9 to 34 fermions held together by a power-law potential in two dimensions

N identical fermions move in the two-dimensional continuum at zero total momentum, with H = Σpᵢ²/2m + Σv(rᵢⱼ) over all pairs and v(r) = r⁴. Units are ħ = m = 1. They have three spin states. Bound the bottom E of the spectrum when these hold 4 + 4 + 1, 6 + 5 + 4 or 15 + 15 + 4 particles.

Bounds are rounded outwards (lower ones down, upper ones up), with each boson energy in the summary rounded up. Gaps come from the printed numbers.

Pairs. At zero total momentum H is the sum over pairs of ap² + v with a = 2/N (Hall–Post), so an even pair is above that operator's lowest even level, and an odd pair above its lowest odd one. Even pairs outnumber odd ones by at most Σ(column − row) over the Young diagram whose columns are the spin populations.
Stars. H is also half the sum, over each choice of a central particle, of the others moving independently around it in ap² + v with a = 1/(N − 1) (Lévy-Leblond). They must fill its levels by Pauli's rule. Let Fₙ be the sum of the lowest n states; labels such as 1p count the levels within a partial wave. A spin state with n particles then contributes [(N − n)Fₙ + nFₙ₋₁]/2.
Upper bounds come from determinants of oscillator orbitals, the lowest being exp(−r²/2s), filled in the order x, y, xx, xy, …. With Q quanta, their internal kinetic energy is (Q + (N − 1))/2s, and their potential energy is a sum of Talmi integrals Iₖ, the means of v in the densities r²ᵏ exp(−r²/2s). As v is convex in r², any tangent α + λr² lies below it, and that solvable problem bounds E from the same side (envelope theory).

N = 4 + 4 + 1. At a = 2/9 the even and odd levels are at least 0.860 and 1.979. The diagram gives −6, so at least 21 of the 36 pairs are odd, and E ≥ 15 × 0.860 + 21 × 1.979 ≥ 54.45. At a = 1/8 the lowest states are at or above 0.586 (1s), 1.348 (1p ×2) and 2.232 (1d ×2), so E ≥ 5 F₄ + 4 F₃ + 4 F₁ = 5 × 5.514 + 4 × 3.282 + 4 × 0.586 ≥ 43.04. The determinant has Q = 8 and ⟨H⟩ = 8/s + (793/64)I₀ + (295/16)I₁ − (13/32)I₂ + (63/16)I₃ + (105/64)I₄. At s = 0.157, I₀, I₁, … ≈ 0.1972, 0.5916, 1.183, 1.972, 2.958, so ⟨H⟩ ≈ 50.96 + 25.49 and E ≤ 76.45. The tangent at r = 0.874 has α ≈ −0.58351 and λ ≈ 1.5278, so E ≥ 36α + 16√(18λ) ≥ 62.89.

N = 6 + 5 + 4. At a = 2/15 the even and odd levels are at least 0.611 and 1.407. The diagram gives −18, so on average at least 61.5 of the 105 pairs are odd, and E ≥ 43.5 × 0.611 + 61.5 × 1.407 ≥ 113.1. At a = 1/14 the lowest states are at or above 0.403 (1s), 0.928 (1p ×2), 1.536 (1d ×2) and 1.640 (2s), so E ≥ 4.5 F₆ + 8 F₅ + 8 F₄ + 2 F₃ = 4.5 × 6.971 + 8 × 5.331 + 8 × 3.795 + 2 × 2.259 ≥ 108.8. The determinant has Q = 18 and ⟨H⟩ = 16/s + (1975/64)I₀ + (781/16)I₁ − (67/32)I₂ + (309/16)I₃ + (519/64)I₄. At s = 0.128, I₀, I₁, … ≈ 0.1311, 0.3932, 0.7864, 1.311, 1.966, so ⟨H⟩ ≈ 125.00 + 62.85 and E ≤ 187.9. The tangent at r = 0.839 has α ≈ −0.4955 and λ ≈ 1.408, so E ≥ 105α + 32√(30λ) ≥ 155.9.

N = 15 + 15 + 4. At a = 1/17 the even and odd levels are at least 0.3546 and 0.8158. The diagram gives −193, so at least 377 of the 561 pairs are odd, and E ≥ 184 × 0.3546 + 377 × 0.8158 ≥ 372.8. At a = 1/33 the lowest states are at or above 0.2279 (1s), 0.5243 (1p ×2), 0.8677 (1d ×2), 0.9262 (2s), 1.2483 (1f ×2), 1.3424 (2p ×2), 1.6599 (1g ×2), 1.7797 (2d ×2) and 1.8210 (3s), so E ≥ 19 F₁₅ + 15 F₁₄ + 15 F₄ + 2 F₃ = 19 × 17.8197 + 15 × 15.9987 + 15 × 2.1442 + 2 × 1.2765 ≥ 613.2. The determinant has Q = 84 and ⟨H⟩ ≈ 58.5/s + 49380 s². At s = 0.084, ⟨H⟩ ≈ 696.43 + 348.43 and E ≤ 1044.9. The tangent at r = 0.848 has α ≈ −0.51711 and λ ≈ 1.4382, so E ≥ 561α + 117√(68λ) ≥ 866.9.

Summary. The first bound puts every pair in the even level. The gap is between the best lower bound and the upper one, relative to the trial state's kinetic energy.
N | no Pauli rule | parity | stars | envelope | upper bound | gap
4 + 4 + 1 | 30.96 | 54.45 | 43.04 | 62.89 | 76.45 | 27% (envelope)
6 + 5 + 4 | 64.1 | 113.1 | 108.8 | 155.9 | 187.9 | 26% (envelope)
15 + 15 + 4 | 198.9 | 372.8 | 613.2 | 866.9 | 1044.9 | 26% (envelope)
Subtracting the energy of a Gaussian state of as many bosons proves that antisymmetry costs at least 62.89 − 31.45 = 31.44 for N = 9, 155.9 − 65.3 = 90.6 for N = 15 and 866.9 − 202.1 = 664.8 for N = 34.